Is the CCSD density matrix that of any state? The dicyanamide ion (C₂N₃⁻) with C1–N2 at 1.5 Å, (8e, 8o)

The model geometry is planar C2v, with these bond lengths in Å: C1–N1, C2–N3 1.16; C1–N2, C2–N2 1.26. Angles: N1–C1–N2 180°, N2–C2–N3 180°, C2–N2–C1 141°. From there C1–N2 is set to 1.5 Å, the pieces moving rigidly. H is the Coulomb Hamiltonian of 8 electrons in the 8 natural orbitals of a ¹A′ CASSCF/def2-SVP solution, with 13 inner orbitals (11 a′, 2 a″) kept full. This finite model is defined by its integrals in double precision, and its lower bounds say nothing about the continuum.

Orbitals (Cs labels; main atomic weights):
1 (a′): σ(C1–N1); N1 2p 55%, C1 2s 28%
2 (a′): σ(C1–N2); N2 2p 42%, C1 2p 31%
3 (a″): π(C1–N1); N1 2p 58%, C1 2p 40%
4 (a′): in-plane π(C1–N1); N1 2p 56%, C1 2p 41%
5 (a′): in-plane π*(C1–N1); C1 2p 52%, N1 2p 42%
6 (a″): π*(C1–N1); C1 2p 53%, N1 2p 41%
7 (a′): σ*(C1–N1, C1–N2); C1 2s 47%, N2 2p 22%
8 (a′): σ*(C1–N1, C1–N2); C1 2p 43%, N1 2s 17%, N1 2p 17%

The determinant Φ with occupations |22220000⟩ lies at −238.8586 hartree. E is H's lowest singlet eigenvalue, in millihartree (mEh) from there, and −E will be called the correlation energy. Which positivity conditions do the CCSD moments break, and does that take the CCSD energy below E?

Energy bounds are rounded outwards (lower ones down, upper ones up), and the Hartree–Fock, MP2, CCSD and CCSD(T) energies towards E. The bounds' gaps, and the percentages that follow, come from the printed numbers.

⟨H⟩ is linear in the one- and two-electron density matrices (the moments), so its minimum under conditions that every state obeys is a lower bound, here certified in interval arithmetic. The minimizing moments are called the optimum. With annihilators a, occupations n = a†a and their total N, ⟨B†B⟩ ≥ 0 for any linear combination B of monomials aa (D), a†a† (Q) or a†a (G). For aaa (T1) or a†aa (T2), the three-electron terms cancel in ⟨B†B + BB†⟩ ≥ 0. The moments are spin-invariant, and obey the sum rules ⟨X(N − 8)⟩ = ⟨XS_z⟩ = 0 for X = 1 or a†a.

Full CI (924 ¹A′ functions) gives a state Ψ with the leading weights |22220000⟩ 0.925, |22111100⟩ 0.017, |22202000⟩ 0.014, |22020200⟩ 0.013, |20220020⟩ 0.0070, |12211010⟩ 0.0039. Ψ proves E ≤ −142.846 and is numerically exact, so a lower bound's gap to that is its own slack. MP2, CCSD (iterated from the CISD amplitudes) and CCSD(T) are floating-point values for the same H, on the restricted Hartree–Fock solution that Φ relaxes to. Its HOMO–LUMO gap is 0.86 hartree. In mEh from Φ, it lies at −0.102, MP2 at −131.252, CCSD at −141.198 and CCSD(T) at −141.597.

The CCSD moments are symmetrized matrix elements between its left (Λ) and right states. They obey the sum rules and give its energy, but since the two states differ, squares need not be positive. Like the optima, they are uncertified. In this selection, n with no arrow counts both spins, and S is an orbital's spin.
rounded mean of | Ψ | CCSD | DQG+T1+T2 | DQG
n₁ | 1.981 | 1.981 | 1.980 | 1.976
n₂ | 1.974 | 1.974 | 1.973 | 1.971
n₃ | 1.945 | 1.948 | 1.944 | 1.939
n₄ | 1.944 | 1.946 | 1.942 | 1.936
n₅ | 0.057 | 0.054 | 0.058 | 0.065
n₆ | 0.055 | 0.052 | 0.056 | 0.062
n₇ | 0.032 | 0.031 | 0.032 | 0.034
n₈ | 0.014 | 0.014 | 0.014 | 0.017
a†₅↑a†₅↓a₄↓a₄↑ | −0.119 | −0.117 | −0.120 | −0.123
a†₆↑a†₆↓a₃↓a₃↑ | −0.115 | −0.114 | −0.116 | −0.118
a†₇↑a†₇↓a₂↓a₂↑ | −0.085 | −0.085 | −0.085 | −0.090
S₃·S₆ | −0.014 | −0.014 | −0.014 | −0.014
S₃·S₄ | −0.006 | −0.006 | −0.007 | −0.009

An eigenvalue is the least value of a condition's mean square over B with coefficients of norm 1. For the CCSD moments:
condition | eigenvalue | its operator B
D | −0.00024 | 0.71 a₅↓a₅↑ − 0.69 a₆↓a₆↑ + …
Q | −0.00024 | 0.72 a†₄↑a†₄↓ − 0.69 a†₃↑a†₃↓ + …
G | −0.00020 | 0.71 a†₃↑a₆↓ − 0.70 a†₄↑a₅↓ + …
T1 | above −10⁻⁵ | –
T2 | −0.00009 | 0.49 n₅↑a₄↑ + 0.33 a†₆↑a₅↑a₃↑ + 0.29 a†₆↓a₅↓a₃↑ + 0.25 n₅↓a₄↑ + 0.24 a†₅↓a₅↑a₄↓ + …

CCSD violates D, for example on orbitals 3 [π(C1–N1)], 4 [in-plane π(C1–N1)], 5 [in-plane π*(C1–N1)] and 6 [π*(C1–N1)]. Take B₁ = a₄↓a₃↑, B₂ = a₄↑a₃↓ and B₃ = a₆↓a₅↑.
rounded mean of | Ψ | CCSD
B₁†B₁ = n₃↑n₄↓ | 0.95209 | 0.95322
B₂†B₂ = n₃↓n₄↑ | 0.95209 | 0.95322
B₃†B₃ = n₅↑n₆↓ | 0.00763 | 0.00632
B₁†B₂ = a†₃↑a†₄↓a₄↑a₃↓ | −0.00411 | −0.00427
B₁†B₃ = a†₃↑a†₄↓a₆↓a₅↑ | −0.02782 | −0.02837
B₂†B₃ = a†₃↓a†₄↑a₆↓a₅↑ | 0.07553 | 0.07340
For B = B₁ − 2B₂ + 27B₃, the last column gives ⟨B†B⟩ = 0.95322 + 4×0.95322 + 729×0.00632 + 4×0.00427 − 54×0.02837 − 108×0.07340 = −0.06872, against 0.67964 in Ψ.

CCSD violates G, for example on orbitals 3 [π(C1–N1)], 4 [in-plane π(C1–N1)], 5 [in-plane π*(C1–N1)] and 6 [π*(C1–N1)]. Take B₁ = a†₆↑a₄↓, B₂ = a†₅↑a₃↓ and B₃ = a†₄↑a₆↓.
rounded mean of | Ψ | CCSD
B₁†B₁ = n₄↓(1−n₆↑) = n₄↓ − n₄↓n₆↑ | 0.95151 | 0.95260
B₂†B₂ = n₃↓(1−n₅↑) = n₃↓ − n₃↓n₅↑ | 0.95149 | 0.95259
B₃†B₃ = (1−n₄↑)n₆↓ = n₆↓ − n₄↑n₆↓ | 0.00704 | 0.00568
B₁†B₂ = a†₄↓a₆↑a†₅↑a₃↓ = −a†₄↓a†₅↑a₆↑a₃↓ | 0.00202 | 0.00206
B₁†B₃ = a†₄↓a₆↑a†₄↑a₆↓ = −a†₄↑a†₄↓a₆↓a₆↑ | 0.01350 | 0.01353
B₂†B₃ = a†₃↓a₅↑a†₄↑a₆↓ = a†₃↓a†₄↑a₆↓a₅↑ | 0.07553 | 0.07340
For B = B₁ + 4B₂ − 49B₃, the last column gives ⟨B†B⟩ = 0.95260 + 16×0.95259 + 2401×0.00568 + 8×0.00206 − 98×0.01353 − 392×0.07340 = −0.25054, against 2.16379 in Ψ.

The lower bounds L are:
conditions | L | gap over −E | seconds
DQ | −819.592 | 474% | 0.3
DQG | −155.230 | 8.7% | 0.9
DQG+T1 | −147.779 | 3.5% | 1.1
DQG+T1+T2 | −143.649 | 0.56% | 8.5
Each comes with an identity ⟨H⟩ − L = a sum of squares, which holds for any moments that obey the sum rules. Split by condition, the certificates found give, in mEh:
certificate | moments | D | Q | G | T1 | T2 | rounding | ⟨H⟩ − L
DQ | Ψ | 386.167 | 290.579 | – | – | – | 0.000 | 676.746
DQ | CCSD | 385.183 | 293.212 | – | – | – | −0.001 | 678.394
DQG | Ψ | 1.139 | 2.042 | 9.203 | – | – | 0.000 | 12.384
DQG | CCSD | 1.095 | 1.951 | 10.987 | – | – | −0.001 | 14.032
DQG+T1 | Ψ | 0.171 | 0.170 | 2.521 | 2.071 | – | 0.000 | 4.933
DQG+T1 | CCSD | 0.024 | 0.015 | 4.646 | 1.897 | – | −0.001 | 6.581
DQG+T1+T2 | Ψ | 0.004 | 0.007 | 0.372 | 0.000 | 0.419 | 0.001 | 0.803
DQG+T1+T2 | CCSD | 0.013 | 0.005 | 1.591 | 0.000 | 0.843 | −0.001 | 2.451

CCSD is at least 1.648 mEh above E (about 1.2% of −E), although no state has its moments. CCSD(T) is at least 1.249 mEh above E (about 0.87% of −E). MP2 is at least 11.594 mEh above E (about 8.1% of −E).